# Finding the square that refutes an approximate density matrix: 6 electrons in 6 orbitals of 1,2,4-triazole

1,2,4-triazole (C₂H₃N₃, SMILES c1nc[nH]n1, with its heavy atoms numbered from the left). Bond lengths in Å: C1–N2 1.35; C1–N5 1.31; C1–H6 1.07. We keep 6 electrons in 6 localized RHF/6-31G* orbitals, and freeze the other 30. Filled in the mean field: 1 = σ(C1–N2), 2 = σ(C1–H6), 3 = π(C1–N5). Empty: 4 = σ*(C1–H6), 5 = π*(N2–C1–N5), 6 = σ*(C1–N2). Only the repulsion integrals that round to at least 20 millihartree in size are kept, and the mean field of the others is included in h.

H = Σ h_pq E_pq + ½ Σ (pq|rs) (E_pq E_rs − δ_qr E_ps), where E_pq = a†_p↑ a_q↑ + a†_p↓ a_q↓. It is defined by these rounded integrals, in units of 5 millihartree, with h_pq = h_qp and (pq|rs) = (qp|rs) = (rs|pq). Any others are zero.
h11 = −651, h22 = −588, h33 = −462, h44 = −397, h55 = −433, h66 = −411, h12 = −20, h14 = −10, h16 = −47, h24 = −66, h26 = −15, h35 = 57, h46 = −3
(11|11) = 161, (11|22) = 81, (11|33) = 70, (11|44) = 82, (11|55) = 88, (11|66) = 142, (22|22) = 143, (22|33) = 69, (22|44) = 132, (22|55) = 81, (22|66) = 87, (33|33) = 97, (33|44) = 68, (33|55) = 90, (33|66) = 73, (44|44) = 132, (44|55) = 80, (44|66) = 87, (55|55) = 96, (55|66) = 91, (66|66) = 137
(16|16) = 33, (24|24) = 32, (25|25) = 6, (26|26) = 5, (35|35) = 24, (45|45) = 4, (46|46) = 5, (56|56) = 5
(11|16) = −9, (11|24) = 20, (11|26) = 8, (11|35) = −17, (22|14) = 5, (22|16) = 17, (22|35) = −19, (33|16) = 11, (33|24) = 13, (33|35) = 11, (33|46) = −4, (44|14) = 4, (44|16) = 18, (44|35) = −18, (55|16) = 10, (55|24) = 18, (66|16) = −5, (66|24) = 22, (66|26) = 5, (66|35) = −17
(16|24) = 7, (16|35) = −5, (23|25) = −4, (24|35) = −6, (25|45) = 4, (26|46) = 4

Proved bounds are rounded outwards. Means, estimates and other approximate numbers below are rounded one at a time, so a list of them can miss its exact total in the last digit, and one that shows as zero may just be small.

Several common approximations to the lowest energy E of 6 electrons aren't the energy of any state, so they can fall below E. When one does, its one- and two-electron density matrices must give a negative mean to some operator that is really nonnegative. The aim is to find a simple one, a square |A|² = A†A, since the same squares are what a rigorous lower bound would need.

## A trial state

H is small enough to diagonalize numerically, so we use the ground state and its energy to choose a short trial state, allowing up to six configurations and 20 determinants in all. For an upper bound, mix these configurations, where |↑↑2↓0↓⟩ means a†_1↑ a†_2↑ a†_3↑ a†_3↓ a†_4↓ a†_6↓ acting on the vacuum, and so on:
φ1 = |222000⟩
φ2 = |220020⟩
φ3 = |202200⟩
φ4 = |022002⟩
φ5 = |↑↑2↓0↓⟩ − |↑↓2↑0↓⟩ − |↓↑2↓0↑⟩ + |↓↓2↑0↑⟩
φ6 = |2↑↑↓↓0⟩ − |2↑↓↓↑0⟩ − |2↓↑↑↓0⟩ + |2↓↓↑↑0⟩
The determinant |222000⟩ has the energy −2·651 − 2·588 − 2·462 + 161 + 143 + 97 + 4·81 + 4·70 + 4·69 = −2121. By the Slater–Condon rules, the lower triangle of ⟨φi|H + 2121|φj⟩ is
φ1: 0
φ2: 24, 165
φ3: 32, 0, 371
φ4: 33, 0, 0, 482
φ5: 28, 0, 28, 28, 1912
φ6: 24, 24, 24, 0, 40, 1252
Take ψ = 200 φ1 − 27 φ2 − 16 φ3 − 13 φ4 − 2 φ5 − 3 φ6. Then ⟨ψ|H + 2121|ψ⟩ = −361245 and ⟨ψ|ψ⟩ = 41206, so E ≤ −2121 − 361245/41206 ≤ −2129.76.

## Three approximations

For each excited configuration φk, let v be its matrix element with φ1, d its diagonal element in the matrix above, and s = ⟨φk|φk⟩. Second-order (Epstein–Nesbet) perturbation theory gives it the amplitude −v/d and lowers the energy by v²/d. Treating the excitations as independent solves each 2 × 2 problem with φ1 exactly, which lowers the energy by √((d/2s)² + v²/s) − d/2s. The coupled electron pair approximation CEPA(0) keeps the couplings between the excitations, and solves Σ_l K_kl t_l = −v_k, with K the excited configurations' block of the matrix above. Each excitation then lowers the energy by −v t. We confine all three methods to these configurations, which we picked from the single and double excitations of φ1 in the ground state.

| configuration | v | d | s | second order | independent | CEPA(0) t | −v t |
| --- | --- | --- | --- | --- | --- | --- | --- |
| φ2 | 24 | 165 | 1 | 3.491 | 3.420 | −0.14336 | 3.441 |
| φ3 | 32 | 371 | 1 | 2.760 | 2.740 | −0.0844 | 2.701 |
| φ4 | 33 | 482 | 1 | 2.259 | 2.249 | −0.06776 | 2.236 |
| φ5 | 28 | 1912 | 4 | 0.410 | 0.410 | −0.0121 | 0.339 |
| φ6 | 24 | 1252 | 4 | 0.460 | 0.459 | −0.0144 | 0.346 |

The energies are about −2130.38 from second-order perturbation theory, −2130.28 from independent excitations and −2130.06 from CEPA(0). Diagonalizing gives E ≈ −2130.32 (computed, not proved), so one of them is too low. Consider second-order perturbation theory.

## Its density matrices

For u = φ1 + t φk, and E₁ the energy of φ1, ⟨u|H − E₁|u⟩ is 2tv + t²d, which is −v²/d at t = −v/d. So the method's energy is Σ w ⟨u|H|u⟩ for these unnormalized vectors u and weights w, with the amplitudes rounded:
u1 = φ1 − 0.145 φ2, with w = 1
u2 = φ1 − 0.086 φ3, with w = 1
u3 = φ1 − 0.068 φ4, with w = 1
u4 = φ1 − 0.015 φ5, with w = 1
u5 = φ1 − 0.019 φ6, with w = 1
u6 = φ1, with w = −4.035389
The last weight makes Σ w ⟨u|u⟩ = 1. With these rounded amplitudes, taking the means of all one- and two-electron operators by the same rule gives the energy −2130.38 and the occupations (1.990, 1.983, 1.957, 0.017, 0.043, 0.010), after rounding. Only φ1 has a negative weight. So a square can be negative only if it is smaller on the other vectors, taken together, than on φ1, for their lengths.

## The search

Let P_pp = a_p↓ a_p↑ and P_pq = a_q↓ a_p↑ + a_p↓ a_q↑ remove singlet pairs, let R_pq = (√2 a_q↑ a_p↑, a_q↓ a_p↑ + a_q↑ a_p↓, √2 a_q↓ a_p↓) remove a triplet pair, and let S_pq = ½ a_p† σ a_q, with σ the Pauli matrices. Write P12 for P_pq with p = 1 and q = 2, and so on, and sum a vector's square over its components. Squares of the P and R make up the D condition, those of their adjoints the Q condition, and those of the E and S the G condition. In each of the six types P, R, P†, R†, E and S, start from an operator A that annihilates φ1, and an operator B that takes φ1, or another configuration, to the same place as A takes an excited configuration. The mean of |A + cB|² is least at c = −⟨A†B⟩/⟨B†B⟩, where it is ⟨A†A⟩ − ⟨A†B⟩²/⟨B†B⟩. To find such pairs, compute these means for every A that annihilates φ1 and every B of its type that doesn't, apart from the E_pp and S_pp.

Of the 32 pairs with |⟨A†B⟩| > 0.02 and ⟨B†B⟩ > 0.1, the table has the eight with the largest ⟨A†B⟩²/⟨B†B⟩, taking at most two of each type.

| A | B | ⟨A†A⟩ | ⟨A†B⟩ | ⟨B†B⟩ | least mean |
| --- | --- | --- | --- | --- | --- |
| P44 | P22 | 0.0074 | −0.0860 | 0.9903 | −0.0001 |
| P55 | P33 | 0.0210 | −0.1450 | 0.9775 | −0.0005 |
| P22† | P44† | 0.0074 | −0.0860 | 0.9903 | −0.0001 |
| P33† | P55† | 0.0210 | −0.1450 | 0.9775 | −0.0005 |
| E24 | E42 | 0.0195 | −0.1720 | 1.9852 | 0.0046 |
| E35 | E53 | 0.04494 | −0.29000 | 1.95795 | 0.0020 |
| S24 | S42 | 0.0111 | 0.1290 | 1.4854 | −0.0001 |
| S35 | S53 | 0.03154 | 0.21750 | 1.46630 | −0.0007 |

An operator can take part in several excitations, and then it needs a partner for each. So in each type, take up to ten operators from the leading pairs, and try every set of two to four of them that has an A and a B and is connected by means above 0.02 in size. The best set is the one whose matrix of means ⟨X†Y⟩ has the lowest eigenvalue, after a penalty for each extra operator. Of the 48 sets tried, here is the best in each type, unless it has only two operators, with the lower triangle of its matrix of means.

For moving an electron:
E24: 0.0195
E35: 0.0000, 0.0449
E42: −0.1720, 0.0760, 1.9852
E53: 0.0760, −0.2900, 0.0000, 1.9579
Before rounding, its lowest eigenvalue is about −0.0171.

## A negative square

Among the best sets of each type, the most negative eigenvalue is about −0.0171, and comes from moving an electron. Rounding its eigenvector gives the square
|−0.94 E24 + E35 − 0.12 E42 + 0.18 E53|²
Its matrix elements ⟨u|·|u⟩ in u1, u2, u3, u4, u5 and u6 are about 0.031856, 0.068346, 0.094033, 0.095275, 0.055217 and 0.093600. With their weights these add up to about −0.03299, and exact arithmetic confirms that the sum is negative. In ψ, which is a real state, the same square has the mean 0.00361.

## Result

So it is proved that no state, pure or mixed, has these density matrices: they break the G condition. The lowest eigenvalues of the whole D, Q and G matrices, in these operators, are about −0.0005, −0.0005 and −0.0210. Imposing all three conditions and minimizing gives a lower bound of about −2130.68 (computed, not proved), which is 0.30 below the approximate energy. So these squares rule out the method's density matrices, but this bound doesn't rule out its energy.

# The same method for 6 electrons in 6 orbitals of 1,2,4-triazole with its C1–H6 bond stretched to 1.75 Å

1,2,4-triazole (C₂H₃N₃, SMILES c1nc[nH]n1, with its heavy atoms numbered from the left), with its C1–H6 bond stretched from 1.07 to 1.75 Å. Bond lengths in Å: C1–N2 1.35; C1–N5 1.31. We keep 6 electrons in 6 localized RHF/6-31G* orbitals, and freeze the other 30. Filled in the mean field: 1 = σ(C1–N2), 2 = σ(C1–H6), 3 = π(C1–N5). Empty: 4 = σ*(C1–H6), 5 = π*(N2–C1–N5), 6 = σ*(C1–N2). Only the repulsion integrals that round to at least 20 millihartree in size are kept, and the mean field of the others is included in h.

H = Σ h_pq E_pq + ½ Σ (pq|rs) (E_pq E_rs − δ_qr E_ps), where E_pq = a†_p↑ a_q↑ + a†_p↓ a_q↓. It is defined by these rounded integrals, in units of 5 millihartree, with h_pq = h_qp and (pq|rs) = (qp|rs) = (rs|pq). Any others are zero.
h11 = −633, h22 = −469, h33 = −447, h44 = −404, h55 = −409, h66 = −387, h12 = −16, h16 = −39, h24 = −84, h26 = −15, h35 = 52, h46 = −10
(11|11) = 160, (11|22) = 70, (11|33) = 71, (11|44) = 73, (11|55) = 89, (11|66) = 142, (22|22) = 106, (22|33) = 60, (22|44) = 105, (22|55) = 70, (22|66) = 73, (33|33) = 97, (33|44) = 61, (33|55) = 91, (33|66) = 73, (44|44) = 111, (44|55) = 71, (44|66) = 76, (55|55) = 96, (55|66) = 91, (66|66) = 137
(15|15) = 4, (16|16) = 33, (24|24) = 33, (25|25) = 5, (26|26) = 4, (35|35) = 24, (45|45) = 4, (46|46) = 4, (56|56) = 5
(11|14) = −7, (11|16) = −8, (11|24) = 23, (11|26) = 8, (11|35) = −18, (11|46) = 4, (22|14) = 5, (22|16) = 13, (22|24) = 5, (22|35) = −14, (33|16) = 11, (33|24) = 17, (33|35) = 11, (33|46) = −4, (44|14) = 5, (44|16) = 13, (44|35) = −14, (55|16) = 10, (55|24) = 22, (66|14) = −6, (66|16) = −5, (66|24) = 25, (66|26) = 5, (66|35) = −17
(12|24) = 4, (16|24) = 8, (16|35) = −5, (16|46) = −4, (24|35) = −7, (25|45) = 4, (26|46) = 4

Several common approximations to the lowest energy E of 6 electrons aren't the energy of any state, so they can fall below E.

## A trial state

H is small enough to diagonalize numerically, so we use the ground state and its energy to choose a short trial state, allowing up to six configurations and 20 determinants in all. For an upper bound, mix these configurations, where |2↑↑↓↓0⟩ means a†_1↑ a†_1↓ a†_2↑ a†_3↑ a†_4↓ a†_5↓ acting on the vacuum, and so on:
φ1 = |222000⟩
φ2 = |202200⟩
φ3 = |220020⟩
φ4 = |022002⟩
φ5 = |2↑↑↓↓0⟩ − |2↑↓↓↑0⟩ − |2↓↑↑↓0⟩ + |2↓↓↑↑0⟩
φ6 = |↑↑2↓0↓⟩ − |↑↓2↑0↓⟩ − |↓↑2↓0↑⟩ + |↓↓2↑0↑⟩
The determinant |222000⟩ has the energy −2·633 − 2·469 − 2·447 + 160 + 106 + 97 + 4·70 + 4·71 + 4·60 = −1931. By the Slater–Condon rules, the lower triangle of ⟨φi|H + 1931|φj⟩ is
φ1: 0
φ2: 33, 151
φ3: 24, 0, 169
φ4: 33, 0, 0, 481
φ5: 28, 28, 28, 0, 834
φ6: 32, 32, 0, 32, 40, 1488
Take ψ = 200 φ1 − 39 φ2 − 26 φ3 − 13 φ4 − 4 φ5 − 3 φ6. Then ⟨ψ|H + 1931|ψ⟩ = −541756 and ⟨ψ|ψ⟩ = 42466, so E ≤ −1931 − 541756/42466 ≤ −1943.75.

## Three approximations

| configuration | v | d | s | second order | independent | CEPA(0) t | −v t |
| --- | --- | --- | --- | --- | --- | --- | --- |
| φ2 | 33 | 151 | 1 | 7.21 | 6.90 | −0.2115 | 6.98 |
| φ3 | 24 | 169 | 1 | 3.41 | 3.34 | −0.1385 | 3.32 |
| φ4 | 33 | 481 | 1 | 2.26 | 2.25 | −0.0676 | 2.23 |
| φ5 | 28 | 834 | 4 | 0.94 | 0.94 | −0.021 | 0.59 |
| φ6 | 32 | 1488 | 4 | 0.69 | 0.69 | −0.015 | 0.48 |

The energies are about −1945.51 from second-order perturbation theory, −1945.12 from independent excitations and −1944.60 from CEPA(0). Diagonalizing gives E ≈ −1944.68 (computed, not proved), so two of them are too low. Consider second-order perturbation theory.

## Its density matrices

For u = φ1 + t φk, and E₁ the energy of φ1, ⟨u|H − E₁|u⟩ is 2tv + t²d, which is −v²/d at t = −v/d. So the method's energy is Σ w ⟨u|H|u⟩ for these unnormalized vectors u and weights w, with the amplitudes rounded:
u1 = φ1 − 0.219 φ2, with w = 1
u2 = φ1 − 0.142 φ3, with w = 1
u3 = φ1 − 0.069 φ4, with w = 1
u4 = φ1 − 0.034 φ5, with w = 1
u5 = φ1 − 0.022 φ6, with w = 1
u6 = φ1, with w = −4.079446
With these rounded amplitudes, taking the means of all one- and two-electron operators by the same rule gives the energy −1945.51 and the occupations (1.989, 1.898, 1.955, 0.102, 0.045, 0.011), after rounding. Only φ1 has a negative weight. So a square can be negative only if it is smaller on the other vectors, taken together, than on φ1, for their lengths.

## The search

Of the 32 pairs with |⟨A†B⟩| > 0.02 and ⟨B†B⟩ > 0.1, the table has the eight with the largest ⟨A†B⟩²/⟨B†B⟩, taking at most two of each type.

| A | B | ⟨A†A⟩ | ⟨A†B⟩ | ⟨B†B⟩ | least mean |
| --- | --- | --- | --- | --- | --- |
| P44 | P22 | 0.04796 | −0.21900 | 0.94548 | −0.0028 |
| P55 | P33 | 0.0202 | −0.1420 | 0.9752 | −0.0005 |
| P22† | P44† | 0.04796 | −0.21900 | 0.94548 | −0.0028 |
| P33† | P55† | 0.0202 | −0.1420 | 0.9752 | −0.0005 |
| E24 | E42 | 0.10904 | −0.43800 | 1.90408 | 0.0083 |
| E35 | E53 | 0.0496 | −0.2840 | 1.9597 | 0.0084 |
| S24 | S42 | 0.07194 | 0.32850 | 1.41822 | −0.0041 |
| S35 | S53 | 0.0302 | 0.2130 | 1.4628 | −0.0008 |

Of the 48 sets tried, here is the best in each type, unless it has only two operators, with the lower triangle of its matrix of means.

For moving an electron:
E24: 0.1090
E35: 0.0000, 0.0496
E42: −0.4380, 0.1360, 1.9041
E53: 0.1360, −0.2840, 0.0000, 1.9597
Before rounding, its lowest eigenvalue is about −0.0490.

## A negative square

Among the best sets of each type, the most negative eigenvalue is about −0.0490, and comes from moving an electron. Rounding its eigenvector gives the square
|−0.98 E24 + E35 − 0.29 E42 + 0.21 E53|²
Its matrix elements ⟨u|·|u⟩ in u1, u2, u3, u4, u5 and u6 are about 0.10379, 0.18084, 0.25762, 0.14086, 0.26062 and 0.25640. With their weights these add up to about −0.10224, and exact arithmetic confirms that the sum is negative. In ψ, which is a real state, the same square has the mean 0.02174.

## Result

So it is proved that no state, pure or mixed, has these density matrices: they break the G condition. The lowest eigenvalues of the whole D, Q and G matrices, in these operators, are about −0.0026, −0.0026 and −0.0590. Imposing all three conditions and minimizing gives a lower bound of about −1945.22 (computed, not proved), which rules out the approximate energy too, by 0.29.

# The same method for 6 electrons in 6 orbitals of 1,2,4-triazole with its C1–H6 bond stretched to 2.55 Å

1,2,4-triazole (C₂H₃N₃, SMILES c1nc[nH]n1, with its heavy atoms numbered from the left), with its C1–H6 bond stretched from 1.07 to 2.55 Å. Bond lengths in Å: C1–N2 1.35; C1–N5 1.31. We keep 6 electrons in 6 localized RHF/6-31G* orbitals, and freeze the other 30. Filled in the mean field: 1 = σ(C1–N2), 2 = σ(C1–H6), 3 = π(C1–N5). Empty: 4 = σ*(C1–H6), 5 = π*(N2–C1–N5), 6 = σ*(C1–N2). Only the repulsion integrals that round to at least 20 millihartree in size are kept, and the mean field of the others is included in h.

H = Σ h_pq E_pq + ½ Σ (pq|rs) (E_pq E_rs − δ_qr E_ps), where E_pq = a†_p↑ a_q↑ + a†_p↓ a_q↓. It is defined by these rounded integrals, in units of 5 millihartree, with h_pq = h_qp and (pq|rs) = (qp|rs) = (rs|pq). Any others are zero.
h11 = −620, h22 = −399, h33 = −437, h44 = −377, h55 = −396, h66 = −376, h12 = −14, h14 = 4, h16 = −35, h24 = −97, h26 = −12, h35 = 48, h46 = −6
(11|11) = 159, (11|22) = 63, (11|33) = 70, (11|44) = 67, (11|55) = 89, (11|66) = 141, (22|22) = 87, (22|33) = 54, (22|44) = 88, (22|55) = 62, (22|66) = 65, (33|33) = 98, (33|44) = 56, (33|55) = 91, (33|66) = 73, (44|44) = 94, (44|55) = 64, (44|66) = 69, (55|55) = 96, (55|66) = 91, (66|66) = 137
(14|14) = 4, (15|15) = 4, (16|16) = 32, (24|24) = 37, (25|25) = 4, (35|35) = 24, (45|45) = 4, (46|46) = 4, (56|56) = 5
(11|14) = −9, (11|16) = −7, (11|24) = 26, (11|26) = 8, (11|35) = −18, (11|46) = 5, (22|14) = 5, (22|16) = 11, (22|24) = 5, (22|35) = −12, (33|16) = 11, (33|24) = 20, (33|35) = 11, (33|46) = −4, (44|14) = 5, (44|16) = 11, (44|35) = −12, (55|16) = 10, (55|24) = 25, (66|14) = −8, (66|16) = −5, (66|24) = 28, (66|26) = 5, (66|35) = −17
(12|16) = 4, (12|24) = 5, (14|16) = 4, (16|24) = 8, (16|35) = −5, (16|46) = −5, (24|35) = −8, (25|45) = 4

Several common approximations to the lowest energy E of 6 electrons aren't the energy of any state, so they can fall below E.

## A trial state

H is small enough to diagonalize numerically, so we use the ground state and its energy to choose a short trial state, allowing up to six configurations and 20 determinants in all. For an upper bound, mix these configurations, where |↑↓2200⟩ means a†_1↑ a†_2↓ a†_3↑ a†_3↓ a†_4↑ a†_4↓ acting on the vacuum, and so on:
φ1 = |222000⟩
φ2 = |202200⟩
φ3 = |220020⟩
φ4 = |022002⟩
φ5 = |↑↓2200⟩ − |↓↑2200⟩
φ6 = |2↑↑↓↓0⟩ − |2↑↓↓↑0⟩ − |2↓↑↑↓0⟩ + |2↓↓↑↑0⟩
The determinant |222000⟩ has the energy −2·620 − 2·399 − 2·437 + 159 + 87 + 98 + 4·63 + 4·70 + 4·54 = −1820. By the Slater–Condon rules, the lower triangle of ⟨φi|H + 1820|φj⟩ is
φ1: 0
φ2: 37, 67
φ3: 24, 0, 172
φ4: 32, 0, 0, 486
φ5: 0, −28, 0, 0, 338
φ6: 32, 32, 32, 0, 0, 688
Take ψ = 100 φ1 − 42 φ2 − 12 φ3 − 6 φ4 − 3 φ5 − 2 φ6. Then ⟨ψ|H + 1820|ψ⟩ = −253498 and ⟨ψ|ψ⟩ = 11978, so E ≤ −1820 − 253498/11978 ≤ −1841.16.

## Three approximations

| configuration | v | d | s | second order | independent | CEPA(0) t | −v t |
| --- | --- | --- | --- | --- | --- | --- | --- |
| φ2 | 37 | 67 | 1 | 20.433 | 16.412 | −0.5652 | 20.912 |
| φ3 | 24 | 172 | 1 | 3.349 | 3.286 | −0.13696 | 3.287 |
| φ4 | 32 | 486 | 1 | 2.107 | 2.098 | −0.06584 | 2.107 |
| φ5 | 0 | 338 | 2 | 0.000 | 0.000 | −0.047 | 0.000 |
| φ6 | 32 | 688 | 4 | 1.488 | 1.476 | −0.01385 | 0.443 |

The energies are about −1847.38 from second-order perturbation theory, −1843.27 from independent excitations and −1846.75 from CEPA(0). Diagonalizing gives E ≈ −1843.19 (computed, not proved), so all three are too low. Consider independent excitations.

## Its density matrices

For u = φ1 + t φk, and E₁ the energy of φ1, ⟨u|H − E₁|u⟩ is 2tv + t²d. Dividing by ⟨u|u⟩ and minimizing solves the 2 × 2 problem. So the method's energy is Σ w ⟨u|H|u⟩ for these unnormalized vectors u and weights w, with the amplitudes rounded:
u1 = φ1 − 0.444 φ2, with w = 1/1.197136
u2 = φ1 − 0.137 φ3, with w = 1/1.018769
u3 = φ1 − 0.066 φ4, with w = 1/1.004356
u4 = φ1 − 0.046 φ6, with w = 1/1.008464
u5 = φ1, with w = −3
With these rounded amplitudes, taking the means of all one- and two-electron operators by the same rule gives the energy −1843.27 and the occupations (1.991, 1.662, 1.955, 0.338, 0.045, 0.009), after rounding. Only φ1 has a negative weight. So a square can be negative only if it is smaller on the other vectors, taken together, than on φ1, for their lengths.

## The search

Of the 22 pairs with |⟨A†B⟩| > 0.02 and ⟨B†B⟩ > 0.1, the table has the eight with the largest ⟨A†B⟩²/⟨B†B⟩, taking at most two of each type.

| A | B | ⟨A†A⟩ | ⟨A†B⟩ | ⟨B†B⟩ | least mean |
| --- | --- | --- | --- | --- | --- |
| P44 | P22 | 0.1647 | −0.3709 | 0.8269 | −0.0017 |
| P55 | P33 | 0.0184 | −0.1345 | 0.9732 | −0.0002 |
| P22† | P44† | 0.1647 | −0.3709 | 0.8269 | −0.0017 |
| P33† | P55† | 0.0184 | −0.1345 | 0.9732 | −0.0002 |
| E24 | E42 | 0.34613 | −0.74177 | 1.67065 | 0.0168 |
| E35 | E53 | 0.05363 | −0.26895 | 1.96315 | 0.0168 |
| S24 | S42 | 0.2470 | 0.5563 | 1.2404 | −0.0025 |
| S35 | S53 | 0.02763 | 0.20171 | 1.45978 | −0.0002 |

Of the 27 sets tried, here is the best in each type, unless it has only two operators, with the lower triangle of its matrix of means.

For moving an electron:
E24: 0.3461
E35: 0.0000, 0.0536
E42: −0.7418, 0.1825, 1.6707
E53: 0.1825, −0.2690, 0.0000, 1.9632
Before rounding, its lowest eigenvalue is about −0.0924.

## A negative square

Among the best sets of each type, the most negative eigenvalue is about −0.0924, and comes from moving an electron. Rounding its eigenvector gives the square
|−0.91 E24 + E35 − 0.49 E42 + 0.21 E53|²
Its matrix elements ⟨u|·|u⟩ in u1, u2, u3, u4 and u5 are about 0.120366, 0.499871, 0.570876, 0.353512 and 0.568400. With their weights these add up to about −0.19505, and exact arithmetic confirms that the sum is negative. In ψ, which is a real state, the same square has the mean 0.04250.

## Result

So it is proved that no state, pure or mixed, has these density matrices: they break the G condition. The lowest eigenvalues of the whole D, Q and G matrices, in these operators, are about −0.0028, −0.0028 and −0.0924. Imposing all three conditions and minimizing gives a lower bound of about −1843.77 (computed, not proved), which is 0.50 below the approximate energy. So these squares rule out the method's density matrices, but this bound doesn't rule out its energy.